25 + 10 unequal charges on the sphere S³ with the inverse-cube repulsion 1/r³

35 classical particles lie on the unit sphere in ℝ⁴: 25 of kind A with charge q = 1 and 10 of kind B with charge q = 3. A pair at chord distance r has the energy qq′ times 1/r³. Enclose the lowest total energy E₀.

Bounds are rounded outwards (lower ones down, upper ones up). Unless stated otherwise, gaps come from the printed bounds.

With t = x·y = 1 − r²/2, two unit charges have f(t) = 1/(2 − 2t)^(3/2). The zonal polynomials of S³ are P₁ = t, P₂ = (4t² − 1)/3, P₃ = 2t³ − t, P₄ = (16t⁴ − 12t² + 1)/5, … By the addition theorem, Σ_ij z_i z_j P_k(t_ij) ≥ 0 for any weights z.

First take z = q. Then any h = Σ c_k P_k ≤ f with c₁, c₂, … ≥ 0 gives E₀ ≥ [3025c₀ − 115h(1)]/2, as Σq = 55 and Σq² = 115. That is the Delsarte–Yudin problem for M = 605/23 ≈ 26.304 equal particles. If their low multipoles vanished, a particle's partners would have Σ t^j = M⟨t^j⟩ − 1, with the uniform average ⟨t^j⟩, that is −1, 5.5761, −1, 2.288, −1, 1.055, … The best h of degree m touches f at the nodes t of their Gauss or Radau rule, with weights w, and proves 57.5 Σ w f. The table uses the unrounded t and w.
m | t (w) | f(t) | lower bound
1 | −0.040 (25.3) | 0.3336 | 485
2 | −1 (4.85), 0.188 (20.45) | 0.1250, 0.4834 | 603
3 | −0.539 (11.82), 0.398 (13.49) | 0.1851, 0.7576 | 713.3
4 | −1 (1.55), −0.355 (12.86), 0.470 (10.89) | 0.1250, 0.2242, 0.9154 | 750.3
5 | −0.786 (4.36), −0.206 (11.46), 0.503 (9.49) | 0.1482, 0.2671, 1.010 | 764.3

A single h touches f at the same t for all pairs, whatever their charges. Instead give pairs of the kinds a and b their own h_ab = c_ab + Σ G_k[a, b] P_k ≤ f. If the matrices G_k are positive semidefinite, each multipole term T_k = ½ Σ_ij q_i q_j G_k[a_i, a_j] P_k(t_ij) is nonnegative, and E is a constant plus Σ_pairs qq′(f − h_ab) + Σ T_k. A certificate of degree 4, checked in interval arithmetic, is
h_AA = 0.6749 + 1.388 P₁ + 1.46 P₂ + 1.156 P₃ + 0.534 P₄
h_AB = 0.6499 + 1.198 P₁ + 1.151 P₂ + 0.77 P₃ + 0.292 P₄
h_BB = 0.6109 + 1.035 P₁ + 0.908 P₂ + 0.519 P₃ + 0.16 P₄
The G_k pass an exact positivity test, with determinants 0.0014, 0.00088, 0.0071, 0.00018. The constant is qq′c_ab for each pair, less ½q² Σ_k G_k[a, a] for each particle:
E₀ ≥ 300 × 0.6749 + 750 × 0.6499 + 405 × 0.6109 − 12.5 × 4.538 − 45 × 2.622 = 762.5945.

Semidefinite programs give the best certificates. The middle columns are the dual optimum's nearest shell with at least 0.05 partners, as t (partners), and are uncertified.
degree | A around A | A around B | B around B | lower bound | seconds
1 | 2×10⁻⁵ (24) | −0.036 (25) | −0.074 (9) | 485 | 0.07
2 | 0.248 (18.43) | 0.193 (20.96) | 0.133 (7.06) | 605 | 0.1
4 | 0.583 (9.13) | 0.477 (10.92) | 0.355 (4.36) | 763.6 | 0.2
5 | 0.652 (7.03) | 0.519 (8.92) | 0.366 (4.46) | 788.6 | 0.2
7 | 0.66 (5.34) | 0.541 (9.83) | 0.38 (3.1) | 795.20 | 0.3
12 | 0.661 (5.14) | 0.543 (10.02) | 0.393 (2.74) | 795.84 | 0.6
20 | 0.661 (5.14) | 0.543 (10.02) | 0.393 (2.74) | 795.84 | 1.0

The best of 800 numerical descents has its nearest pairs in these ranges (up to four in a row).
pairs | t (partners) | energy of all such pairs
A around A | 0.74 to 0.44 (6), 0.37 to −0.99 (18) | 195.2219
A around B | 0.61 to 0.37 (8.7), 0.25 to 0.19 (0.3), 0.09 to −0.31 (10.1), −0.42 to −0.57 (2.7) | 433.7854
B around B | 0.43 to 0.25 (3.6), −0.17 to −0.29 (3.2), −0.47 to −0.48 (0.4), −0.6 (0.2) | 170.9531
So 795.84 ≤ E₀ ≤ 799.97. Relative to the upper bound, the gap is 4.5% with a single h of degree 5, and with matrices 39% at degree 1, 24% at 2, 4.5% at 4, 1.4% at 5, 0.60% at 7, 0.52% at 12 and 0.52% at 20.

From unrounded values, the last gap comes from f − h on AA pairs (31%), f − h on AB pairs (20%), T₇ (10%), T₆ (8%) and other terms, each no larger (31% in all). In the degree-20 certificate, the top eigenvectors of G₁, G₂, …, times the charges, weight a B 2.41, 2.12, 1.76, 1.33, 0.79, 0.08, −1.05 times as much as an A, against the charge ratio 3.